A one-dimensional cluster A₂B with contact forces

The real line holds two bosons A of mass 1 and one particle B of mass 1. H = Σpᵢ²/2mᵢ + Σgᵢⱼδ(xᵢ − xⱼ) over three pairs (ħ = 1), where g(AA) = −3 and g(AB) = −1. Is A₂B stable, and where is the bottom E of its spectrum?

Decimal bounds, including those on the margin of stability, are rounded outwards (lower ones down, upper ones up). Percentages come from the printed bounds.

A pair of reduced mass μ has the cusp exp(−κ|x|), with κ = −μg: κ(AA) = 3 × 1/2 = 3/2 and κ(AB) = 1 × 1/2 = 1/2. So A₂ is bound at −½ × 3/2 × 3 = −9/4 and AB is bound at −½ × 1/2 × 1 = −1/4.

Hall–Post: the internal kinetic energy is the sum of the pairs' relative ones with weights (mᵢ + mⱼ)/3, and each weight divides that pair's energy. That gives E ≥ −(9/4)/(2/3) − 2 × (1/4)/(2/3) = −33/8 = −4.1250.

Barta: E is at least the least Hψ/ψ of any positive ψ. The product ψ of the three cusps cancels every δ, and decays in each gap at the rate a = Σκ of the pairs spanning it. With vᵢ = −∂ᵢ ln ψ/mᵢ, the two orderings up to reflection have
ordering | a | v | Hψ/ψ = −Σ½mv² | probability
AAB | 2, 1 | −2, 1, 1 | −2 − 1/2 − 1/2 = −3 | 4/5
ABA | 2, 2 | −2, 0, 2 | −2 − 2 = −4 | 1/5
The least value, in ABA, proves E ≥ −4. The probabilities go as 1/Πa, halved for ABA with no separate mirror image, and averaging gives E ≤ −16/5 = −3.2000.

The v need not be a gradient. Squaring ∂ᵢ + mᵢvᵢ proves E ≥ −max Σ½mv² whenever the separation speeds of two neighbours, before and after their exchange, add up to at least −2g: 6 for AA and 2 for AB. The optimum rounds to this, with v reversed and negated in mirror images.
ordering | v | Σ½mv²
AAB | −2.07, 0.93, 1.14 | 3.2247
ABA | −1.79, 0, 1.79 | 3.2041
In AAB, for instance, AA has 2 × 3 = 6 and AB has 0.21 + 1.79 = 2 with ABA. Hence E ≥ −3.2247.

For an upper bound, let the rate in a gap depend freely on the two groups that it separates: a = 2 for A–AB and 1.1 for B–A₂.
ordering | probability | v | Σ½mv² | contacts Σga
AAB | 0.7843 | −2, 0.9, 1.1 | 3.010 | −6 − 1.1 = −7.1
ABA | 0.2157 | −2, 0, 2 | 4.000 | −2 − 2 = −4
The unrounded entries give E ≤ −3.2078, and sums of 3, 8 and 24 such functions, with identical particles told apart and then symmetrized, give −3.2098, −3.2124 and −3.2128 (0.50 s).

Against E ≤ −3.2128, relative gaps are 28% for Hall–Post, 25% for Barta and 0.22% for the unrounded v, whose bound is −3.2198 (7 ms). Uncertified, the optimum's multipliers (and the trial state) give probability 0.759 (0.774) to AAB and 0.241 (0.226) to ABA, while ⟨δ⟩ is 1.57 (1.57) for AA and 0.86 (0.86) for AB.

Thresholds are −9/4 for B + A₂ and −1/4 for A + AB. So A₂B is stable, by at least 0.9628 and at most 0.9698, against B + A₂.